Free fermions in disguise: an open chain of nine spins with multi-spin terms

Each site has a spin ½ with Pauli matrices X, Y, Z, and a string is a product of these. Enclose the lowest eigenvalue E₀ of
  (a) H = −2X₁ − 2Z₁X₂ − 2Z₁Z₂X₃ − 2Z₃X₄ − 2Z₃Z₄X₅ − 2Z₅X₆ − 2Z₅Z₆X₇ − Z₆Z₇X₈ − Z₈X₉
  (b) H = −2X₁ − 2Z₁X₂ − Z₁Z₂X₃ − 2Z₃X₄ − Z₃Z₄X₅ − 2Z₅X₆ − Z₅Z₆X₇ − Z₆Z₇X₈ − Z₈X₉
  (c) H = −X₁ − Z₁X₂ − Z₁Z₂X₃ − Z₃X₄ − Z₃Z₄X₅ − Z₅X₆ − Z₅Z₆X₇ − Z₆Z₇X₈ − Z₈X₉

Bounds, including intermediate ones, are rounded outwards (lower ones down, upper ones up). Percentages come from the rounded numbers as printed.

(a) A sum Σ aP of mutually anticommuting strings squares to Σ a², so it is at least −√(Σ a²). Splitting the terms into such groups,
  −2X₁ − 2Z₁X₂ ≥ −√(4 + 4) = −2√2
  −2Z₁Z₂X₃ − 2Z₃X₄ − 2Z₃Z₄X₅ ≥ −√(4 + 4 + 4) = −2√3
  −2Z₅X₆ − 2Z₅Z₆X₇ − Z₆Z₇X₈ ≥ −√(4 + 4 + 1) = −3
  −Z₈X₉ ≥ −1
and E₀ ≥ −4 − 2√2 − 2√3 ≥ −10.2926.

Among earlier terms, the j-th anticommutes with just those from number k on, where k = 1, 1, 3, 3, 5, 5, 6, 8 for j = 2 to 9. As k never falls, the anticommutation graph is a unit interval graph, with no claw and no chordless cycle beyond triangles. By the theorem of Fendley and of Elman, Chapman and Flammia, the levels are then all the sums Σ ±ε, where the 1/ε² are the roots of Q(u), the sum over commuting subsets of terms of Π(−u·coefficient²). Let Qⱼ be Q for the first j terms. A subset either omits the j-th term or omits its neighbours. From Q₀ = 1,
  Q₁ = Q₀ − 4uQ₀ = 1 − 4u
  Q₂ = Q₁ − 4uQ₀ = 1 − 8u
  Q₃ = Q₂ − 4uQ₀ = 1 − 12u
  Q₄ = Q₃ − 4uQ₂ = 1 − 16u + 32u²
  Q₅ = Q₄ − 4uQ₂ = 1 − 20u + 64u²
  Q₆ = Q₅ − 4uQ₄ = 1 − 24u + 128u² − 128u³
  Q₇ = Q₆ − 4uQ₄ = 1 − 28u + 192u² − 256u³
  Q₈ = Q₇ − uQ₅ = 1 − 29u + 212u² − 320u³
  Q₉ = Q₈ − uQ₇ = 1 − 30u + 240u² − 512u³ + 256u⁴
So x = ε² is a root of x⁴ − 30x³ + 240x² − 512x + 256:
  0.85 < ε < 0.86, where it goes from about 0.32 to −3.2
  1.49 < ε < 1.5, where it goes from about −1.8 to 2.9
  2.92 < ε < 2.93, where it goes from about 28 to −0.93
  4.29 < ε < 4.3, where it goes from about −161 to 81

Hence E₀ ≥ −0.86 − 1.5 − 2.93 − 4.3 = −9.59 and E₀ ≤ −9.550, with a gap of at least 1.7 to the next distinct level. Numerically (uncertified) E₀ ≈ −9.5711, so the first bound was 7.5% too low.

(b) Grouping the terms,
  −2X₁ − 2Z₁X₂ − Z₁Z₂X₃ ≥ −√(4 + 4 + 1) = −3
  −2Z₃X₄ − Z₃Z₄X₅ ≥ −√(4 + 1) = −√5
  −2Z₅X₆ − Z₅Z₆X₇ − Z₆Z₇X₈ ≥ −√(4 + 1 + 1) = −√6
  −Z₈X₉ ≥ −1
and E₀ ≥ −4 − √5 − √6 ≥ −8.6856.

From Q₀ = 1,
  Q₁ = Q₀ − 4uQ₀ = 1 − 4u
  Q₂ = Q₁ − 4uQ₀ = 1 − 8u
  Q₃ = Q₂ − uQ₀ = 1 − 9u
  Q₄ = Q₃ − 4uQ₂ = 1 − 13u + 32u²
  Q₅ = Q₄ − uQ₂ = 1 − 14u + 40u²
  Q₆ = Q₅ − 4uQ₄ = 1 − 18u + 92u² − 128u³
  Q₇ = Q₆ − uQ₄ = 1 − 19u + 105u² − 160u³
  Q₈ = Q₇ − uQ₅ = 1 − 20u + 119u² − 200u³
  Q₉ = Q₈ − uQ₇ = 1 − 21u + 138u² − 305u³ + 160u⁴
So x = ε² is a root of x⁴ − 21x³ + 138x² − 305x + 160:
  0.86 < ε < 0.87, where it goes from about 1.7 to −0.57
  1.72 < ε < 1.73, where it goes from about −1.7 to 0.55
  2.61 < ε < 2.62, where it goes from about 1.2 to −3.2
  3.23 < ε < 3.24, where it goes from about −1.1 to 16

Hence E₀ ≥ −0.87 − 1.73 − 2.62 − 3.24 = −8.46 and E₀ ≤ −8.420, with a gap of at least 1.72 to the next distinct level. Numerically E₀ ≈ −8.4383, so the first bound was 2.9% too low.

(c) Grouping the terms,
  −X₁ − Z₁X₂ ≥ −√(1 + 1) = −√2
  −Z₁Z₂X₃ − Z₃X₄ − Z₃Z₄X₅ ≥ −√(1 + 1 + 1) = −√3
  −Z₅X₆ − Z₅Z₆X₇ − Z₆Z₇X₈ ≥ −√(1 + 1 + 1) = −√3
  −Z₈X₉ ≥ −1
and E₀ ≥ −1 − √2 − 2√3 ≥ −5.8784.

From Q₀ = 1,
  Q₁ = Q₀ − uQ₀ = 1 − u
  Q₂ = Q₁ − uQ₀ = 1 − 2u
  Q₃ = Q₂ − uQ₀ = 1 − 3u
  Q₄ = Q₃ − uQ₂ = 1 − 4u + 2u²
  Q₅ = Q₄ − uQ₂ = 1 − 5u + 4u²
  Q₆ = Q₅ − uQ₄ = 1 − 6u + 8u² − 2u³
  Q₇ = Q₆ − uQ₄ = 1 − 7u + 12u² − 4u³
  Q₈ = Q₇ − uQ₅ = 1 − 8u + 17u² − 8u³
  Q₉ = Q₈ − uQ₇ = 1 − 9u + 24u² − 20u³ + 4u⁴
So x = ε² is a root of x⁴ − 9x³ + 24x² − 20x + 4 = (x − 1)(x³ − 8x² + 16x − 4):
  0.53 < ε < 0.54, where x³ − 8x² + 16x − 4 goes from about −0.11 to 0.010
  1.67 < ε < 1.68, where it goes from about 0.091 to −0.086
  2.21 < ε < 2.22, where it goes from about −0.18 to 0.25
  ε² = 1, so ε = 1

Hence E₀ ≥ −0.54 − 1 − 1.68 − 2.22 = −5.44 and E₀ ≤ −5.410, with a gap of at least 1.06 to the next distinct level. Numerically E₀ ≈ −5.4286, so the first bound was 8.3% too low.